Two atoms in a one-dimensional trap with a point barrier

Atoms A and B of masses 1 and 4 move on a continuous line, each in a harmonic trap with ħ = ω = 1, at whose centre sits a fixed point barrier C. Pairs repel by gδ(x − x′), with g(AB) = 5, g(AC) = 2 and g(BC) = 5. E is the lowest level of odd parity.

Bounds are rounded outwards (lower ones down, upper ones up). Gaps come from the printed numbers.

In mass-scaled coordinates this is a plane oscillator, where a pair of reduced mass μ makes a δ line of strength γ = g√μ: 5√(4/5) = 4.4721 for AB, 2√1 = 2.0000 for AC and 5√4 = 10.000 for BC. Each ordering fills a wedge of angle φ, with cos²φ = (4/5) × 1/1² = 4/5 (26.565°) for BAC, cos²φ = (4/5) × 4/4² = 1/5 (63.435°) for ABC and φ = 90° for ACB. Free levels are 2, 2, 4, 4, 4, 4, 6, 6, …, and hard cores on all three pairs give 1 + 180°/90.000° in ACB, so 2 ≤ E ≤ 3.

In the free states with (1, 0) and (0, 1) quanta along and across AB, √π V = 4.4721 × [[1, 0], [0, 0]] + 2.0000 × [[4/5, 2/5], [2/5, 1/5]] + 10.000 × [[1/5, −2/5], [−2/5, 4/5]] ≈ [[8.072, −3.200], [−3.200, 8.400]], with eigenvalues 5.032 and 11.440, so first order estimates 2 + 5.032/√π = 4.839, beyond even the hard-core value.

Weinstein weakens each line by letting it act on only n Hermite modes. With G their free resolvent, each negative eigenvalue of 1/γ + G(ε) is a level lifted above ε. Take ε = 2.75 and the mode x exp(−x²/2), which leaves 1.25 for the motion across. On one line G = Γ(−0.375)/2Γ(0.125) = −0.2539. Between lines whose directions differ by θ, √π G = Σⱼ C(2j, j) 4⁻ʲ cos²ʲ⁻¹θ (cos²θ − 2j sin²θ)/(2j + 2 − ε):
AB and AC, θ = 26.565°: √(4/5) × [−1/0.75 + (1/5)/1.25 − (2/25)/5.25 − (14/125)/7.25 + …], so the whole series gives G = −0.6385
AB and BC, θ = 63.435°: √(1/5) × [−1/0.75 − (7/10)/1.25 − (9/40)/3.25 − (23/400)/5.25 − (217/16000)/7.25 + …], so G = −0.4985
AC and BC, θ = 180° − 90.000°: G = 0 at a right angle.
On AB, AC and BC, 1/γ + G = [[0.2236 − 0.2539, −0.6385, −0.4985], [−0.6385, 0.5000 − 0.2539, 0], [−0.4985, 0, 0.1000 − 0.2539]], with eigenvalues −0.802, −0.0039 and 0.868. Of two free levels under 2.75, none can stay, so E ≥ 2.75. At 2.8, [[0.028, −0.593, −0.484], [−0.593, 0.304, 0], [−0.484, 0, −0.096]] lifts one of two, too few.

Rayleigh–Ritz with polynomials in each wedge's polar coordinates gives upper bounds. Gaps are relative to the shift from 2, about 0.756.
n | trial functions | lower | upper | gap | time
1 | 6 | 2.75 | 2.99 | 32% | 70 ms
2 | 18 | 2.7551 | 2.7621 | 0.93% | 90 ms
4 | 60 | 2.75567 | 2.75586 | 0.025% | 0.12 s
8 | 126 | 2.755793 | 2.755833 | 0.0053% | 0.21 s
16 | 270 | 2.7558222 | 2.7558309 | 0.0012% | 0.69 s
32 | 432 | 2.7558287 | 2.7558308 | 0.00028% | 1.7 s
So 2.7558287 ≤ E ≤ 2.7558308. Eight modes give 2.583 without AB (whose trial ⟨V⟩ is 0.010), 2.432 without AC (whose trial ⟨V⟩ is 0.126) and 2.081 without BC (whose trial ⟨V⟩ is 0.045).

The same methods enclose the other low levels of this symmetry.
level | free | bounds (lower at n = 8) | all cores hard
second | 2 | [3.557020, 3.557095] | 1 + 180°/63.435° ≈ 3.838 in ABC
third | 4 | [4.586405, 4.586425] | 3 + 180°/90.000° ≈ 5.000 in ACB
fourth | 4 | [4.72518, 4.72530] | 1 + 360°/90.000° ≈ 5.000 in ACB
fifth | 4 | [5.49449, 5.49483] | 3 + 180°/63.435° ≈ 5.838 in ABC
sixth | 4 | [5.838410, 5.838417] | 1 + 360°/63.435° ≈ 6.675 in ABC

Scaling all couplings:
g(AB), g(AC), g(BC) | lower at n = 16 | upper
0.5, 0.2, 0.5 | 2.2297999 | 2.2298002
2.5, 1, 2.5 | 2.6089788 | 2.6089836
10, 4, 10 | 2.859304 | 2.859316
50, 20, 50 | 2.9675674 | 2.9675718